A lower bound from overlapping impurity models for a C₁₀H₁₀ hydrocarbon with one pentagon in the Hubbard model

The molecule is C₁₀H₁₀, with the SMILES C=CC(=C)C=C1C=CC=C1. Its 10 carbons, numbered in that order, have one π orbital each, and the 10 bonds are 1–2–3–4, 5–6–7–8–9–10, 3–5 and 6–10. The Hamiltonian is H = −Σ tᵢⱼhᵢⱼ + U Σ nᵢ↑nᵢ↓, where hᵢⱼ = Σσ (c†ᵢσ cⱼσ + h.c.) hops along a bond. The hopping tᵢⱼ is 0.9 on 2–3, 3–5, 6–7, 6–10 and 8–9, and 1.1 on the other bonds, with U = 1.5.

We bound E₀, the lowest energy of this finite lattice model with 10 π electrons, by writing H as small impurity models plus free electrons.

Bounds are rounded outwards (lower ones down, upper ones up). Gaps and their percentages come from the printed numbers.

The Hückel levels are −2.170, −1.775, −1.050, −0.738, −0.680, 0.281, 0.849, 1.599, 1.638 and 2.047, so 10 free electrons close a shell below a gap of 0.961. The best determinant found gives −9.056 and a Lanczos vector of spin 0 over 63,504 determinants gives E₀ ≤ −9.514. The difference, 0.458, serves as the correlation energy.

Let P be the spin-summed density matrix of free electrons at a temperature τ. For τ = 0.3, the best of seven tried for single atoms, the chemical potential is −0.09 and the occupations, each rounded from its full value, are over 1.99, 1.99, 1.92, 1.79, 1.75, 0.45, 0.08, 0.01 (×2) and under 0.01. In P, atom i is tied to just one other orbital, its bath fᵢ ∝ Σ Pᵢⱼcⱼ over j ≠ i. Since 1.5n↑n↓ = 0.75(n − 1)² + 0.75(n − 1), we take from H, for each atom, the two-orbital piece 0.75(nᵢ − 1)² − vΣσ(c†ᵢσfᵢσ + h.c.) + a(nᵢ − 1) + b(Σσ f†ᵢσfᵢσ − 1), with fᵢ normalized. What remains has no interaction, and the lowest energies of all the parts add up to a lower bound, although the fᵢ overlap. A piece's lowest energy is taken over all electron numbers. Below, fᵢ is row i of 100P, rounded and without its smallest entries, for the first of the equivalent atoms; v, a and b are tuned; and the slack is the piece's mean in the symmetry-averaged trial state less its bound.

atoms | fᵢ ∝ | v | a | b | energy ≥ | slack
1 | 86c₂ − 23c₄ − 11c₅ + 3c₇ + 3c₁₀ | 0.34 | 0.27 | 0.27 | −0.4016 | 0.019
2 | 86c₁ + 38c₃ − 6c₆ | 0.56 | 0.48 | 0.51 | −0.8064 | 0.015
3 | 75c₄ + 44c₅ + 38c₂ − 7c₇ − 7c₁₀ | 0.54 | 0.5 | 0.49 | −0.7746 | 0.038
4 | 75c₃ − 23c₁ − 17c₆ + 7c₈ + 7c₉ + 5c₅ − 3c₇ − 3c₁₀ | 0.25 | 0.32 | 0.14 | −0.2566 | 0.044
5 | 67c₆ + 44c₃ − 17c₈ − 17c₉ − 11c₁ + 7c₇ + 7c₁₀ + 5c₄ | 0.35 | 0.15 | 0.04 | −0.4219 | 0.048
6 | 67c₅ + 43c₇ + 43c₁₀ − 17c₄ − 9c₈ − 9c₉ − 6c₂ | 0.64 | 0.52 | 0.62 | −0.9633 | 0.028
7, 10 | 74c₈ + 43c₆ − 20c₁₀ − 9c₉ − 7c₃ + 7c₅ + 3c₁ − 3c₄ | 0.41 | 0.28 | 0.34 | −0.5276 | 0.029
8, 9 | 74c₇ + 48c₉ − 17c₅ − 9c₆ − 9c₁₀ + 7c₄ | 0.51 | 0.38 | 0.47 | −0.7136 | 0.024

The 10 pieces add up to at least −6.1068. H's one-body matrix less theirs has eigenvalues e = −1.9424, −1.6260, −0.8151, −0.5804, −0.5762, −0.5759, −0.5700, −0.4098, −0.3722 and 0.2181, and the remainder is Σ e(n − 1) over those orbitals. With 10 electrons Σ e(n − 1) is at least −3.831, so E₀ ≥ −3.831 − 6.1068 = −9.9378. The 10 pieces' slacks add up to 0.298, which is 70% of the 0.4238 between this and the upper bound. The pieces take so much hopping that the gap at the Fermi level shrinks from 0.961 to almost nothing in the remainder.

With P unrounded, τ sets how far the baths reach. A piece can also be a bond with its baths (orthogonalized to it and each other), any one-body terms and tuned shares of U. Each bound is found and verified in about 0.2 s for atoms and 1.0 s for bonds, and gaps are shares of the correlation energy.

τ | neighbours' share of Σ Pᵢⱼ², i ≠ j | E₀ ≥ from 10 atoms | gap | E₀ ≥ from 10 bonds | gap
0.1 | 88% | −10.003 | 107% | −9.633 | 26%
0.2 | 90% | −9.928 | 90% | −9.643 | 28%
0.3 | 93% | −9.917 | 88% | −9.648 | 29%
0.5 | 97% | −9.993 | 105% | −9.635 | 26%
0.7 | 99% | −10.116 | 131% | −9.632 | 26%
1 | 99% | −10.276 | 166% | −9.648 | 29%
2 | >99.9% | −10.468 | 208% | −9.672 | 34%

At τ = 0.7, the 12 connected triples with their baths (up to six orbitals, 28 s) give E₀ ≥ −9.553, a gap of 8.5%. Without baths, the bounds and gaps are −12.707 (697%) for atoms, −11.192 (366%) for bonds, −10.322 (176%) for triples and −9.788 (60%) for connected sets of four. At best, −9.553 ≤ E₀ ≤ −9.514. At other U, the best of those temperatures give:

U | best determinant | E₀ ≤ | τ | E₀ ≥ from atoms | gap | τ | E₀ ≥ from bonds | gap
0.5 | −11.5686 | −11.6190 | 0.1 | −11.6755 | 112% | 0.1 | −11.6329 | 28%
1 | −10.312 | −10.514 | 0.2 | −10.722 | 103% | 0.1 | −10.569 | 27%
2 | −7.802 | −8.617 | 0.3 | −9.223 | 74% | 0.7 | −8.789 | 21%
4 | −4.454 | −5.963 | 0.7 | −7.162 | 79% | 1 | −6.288 | 22%
8 | −2.299 | −3.444 | 2 | −4.587 | 100% | 2 | −3.690 | 21%